The order of the low levels of Li₂⁴⁺ beside a charge −1/2 (isosceles triangle with apex angle 90°, R = 0.6 bohr)

Two electrons move in the continuum around fixed point charges: Li(1) and Li(2) are each a distance R from X, at an angle of 90°, where R = 0.6. In atomic units Ĥ = h₁ + h₂ + 1/r₁₂, with h = −∇²/2 − 3/r_Li(1) + (1/2)/r_X − 3/r_Li(2). Energies omit the Coulomb energy among the centres, −2·(3/2)/0.6 + 9/0.8485 ≈ 5.607. The point group is C2v, with Li(1) at (0, 0.42, −0.03), X at (0, 0, 0.39) and Li(2) at (0, −0.42, −0.03). Levels are numbered 1¹A₁, 2¹A₁, … in each sector. How much of their order can be proved?

Bounds are rounded outwards (lower ones down, upper ones up). Gaps come from the printed numbers.

The states of h below −1.22 are counted by the eigenvalues above 1 of its Birman–Schwinger kernel. Expanding that in 1518 Sturmians, with a bound on the rest, shows that eigenvalue number 15 is at most 0.937, so there are only 14: 7×a₁ + 3×b₂ + 3×b₁ + a₂. Gaussian orbitals |i⟩ approximate those, and 2×b₂ + 3×a₁ + a₂ + b₁ more allow for correlation. Bounds on their residuals prove h ≥ Σ eᵢ|i⟩⟨i| − 1.22(1 − P), where P projects on all 21. These are the main ones used below, with their radius about the centre of |charge|, their mean inverse distance from each kind of centre (which shows where they sit) and their e:

orbital | √⟨r²⟩ | ⟨1/r_Li(1)⟩ | ⟨1/r_X⟩ | e
1a₁ | 0.605 | 2.23 | 1.68 | −8.008
1b₂ | 0.774 | 2.14 | 1.35 | −5.558
1b₁ | 1.22 | 1.00 | 0.97 | −3.142
2a₁ | 1.25 | 0.98 | 1.08 | −3.064
3a₁ | 1.7 | 0.81 | 0.76 | −2.637
2b₂ | 2.1 | 0.72 | 0.59 | −1.996

Without repulsion a configuration has its bare energy, the sum of its e. A state with an electron outside P is only known to lie above −8.008 − 1.22 = −9.228, a ceiling on every bound from these orbitals. Bazley's projection restores part of the repulsion: by Cauchy–Schwarz, 1/r₁₂ is at least the operator that is (Q r₁₂ Q)⁻¹ on a set Q of configurations and 0 elsewhere, so that replacement lowers every level. Here Q holds all 441 products, and the true Ĥ in the same space gives upper bounds (10 s). Each gap is relative to the level's distance below the one-electron ion at −8.007.

level | leading configuration (uncertified) | its bare energy | lower | upper | gap
1¹A₁ | (1a₁)² 98% | −8.008 − 8.008 = −16.016 | −14.508 | −14.409 | 1.5%
1³B₂ | 1a₁ 1b₂ over 99% | −8.008 − 5.558 = −13.566 | −12.562 | −12.539 | 0.51%
1¹B₂ | 1a₁ 1b₂ 97% | −8.008 − 5.558 = −13.566 | −11.872 | −11.695 | 4.8%
1³B₁ | 1a₁ 1b₁ 98% | −8.008 − 3.142 = −11.150 | −10.313 | −10.289 | 1.1%
1³A₁ | 1a₁ 2a₁ 98% | −8.008 − 3.064 = −11.072 | −10.250 | −10.224 | 1.2%
1¹B₁ | 1a₁ 1b₁ 95% | −8.008 − 3.142 = −11.150 | −10.206 | −10.147 | 2.8%
2¹A₁ | 1a₁ 2a₁ 94% | −8.008 − 3.064 = −11.072 | −10.154 | −10.098 | 2.7%
2³A₁ | 1a₁ 3a₁ 98% | −8.008 − 2.637 = −10.645 | −9.994 | −9.980 | 0.71%
3¹A₁ | 1a₁ 3a₁ 88% | −8.008 − 2.637 = −10.645 | −9.927 | −9.893 | 1.8%
4¹A₁ | (1b₂)² 84% | −5.558 − 5.558 = −11.116 | −9.839 | −9.713 | 7.4%
2³B₂ | 1a₁ 2b₂ over 99% | −8.008 − 1.996 = −10.004 | −9.464 | −9.425 | 2.8%
2¹B₂ | 1a₁ 2b₂ 97% | −8.008 − 1.996 = −10.004 | −9.422 | −9.341 | 6.1%

The same calculation puts every other level at −9.250 or above, so exactly 7·1 + 5·3 = 22 states lie lower, counting each level's spin and spatial degeneracy. The proved order is 1¹A₁ < 1³B₂ < 1¹B₂ < 1³B₁ < 1³A₁ < {1¹B₁, 2¹A₁} < 2³A₁ < 3¹A₁ < 4¹A₁ < 2³B₂ < 2¹B₂, with overlapping enclosures in braces. Repulsion puts 3¹A₁ below 4¹A₁, although 1a₁ 3a₁ starts 0.471 above (1b₂)².

Separate Temple–Lehmann bounds with correlated Gaussians narrow 1¹A₁ to [−14.41627388, −14.41626531], 1³B₂ to [−12.5410468, −12.5410297], 1¹B₂ to [−11.7135667, −11.7135363], 2¹A₁ to [−10.1145, −10.1087], 3¹A₁ to [−9.9057, −9.9015] and 4¹A₁ to [−9.7368, −9.7282]. That sharpens the order to 1¹A₁ < 1³B₂ < 1¹B₂ < 1³B₁ < 1³A₁ < 1¹B₁ < 2¹A₁ < 2³A₁ < 3¹A₁ < 4¹A₁ < 2³B₂ < 2¹B₂.

Where one configuration makes up at least half of both a triplet and a singlet of the same symmetry, the best of these enclosures test Hund's rule. The means are those of the pure configuration in each spin:

configuration | levels | ⟨r₁₂⟩ | ⟨1/r₁₂⟩ | singlet − triplet | lower level
1a₁ 1b₂ | 1³B₂, 1¹B₂ | 1.09, 0.683 | 1.04, 2.01 | [0.8274630, 0.8275105] | triplet
1a₁ 1b₁ | 1³B₁, 1¹B₁ | 1.31, 1.19 | 0.896, 1.09 | [0.083, 0.166] | triplet
1a₁ 2a₁ | 1³A₁, 2¹A₁ | 1.33, 1.22 | 0.882, 1.06 | [0.1095, 0.1413] | triplet
1a₁ 3a₁ | 2³A₁, 3¹A₁ | 1.68, 1.65 | 0.690, 0.823 | [0.0743, 0.0925] | triplet
1a₁ 2b₂ | 2³B₂, 2¹B₂ | 2.04, 2.03 | 0.587, 0.666 | [0.003, 0.123] | triplet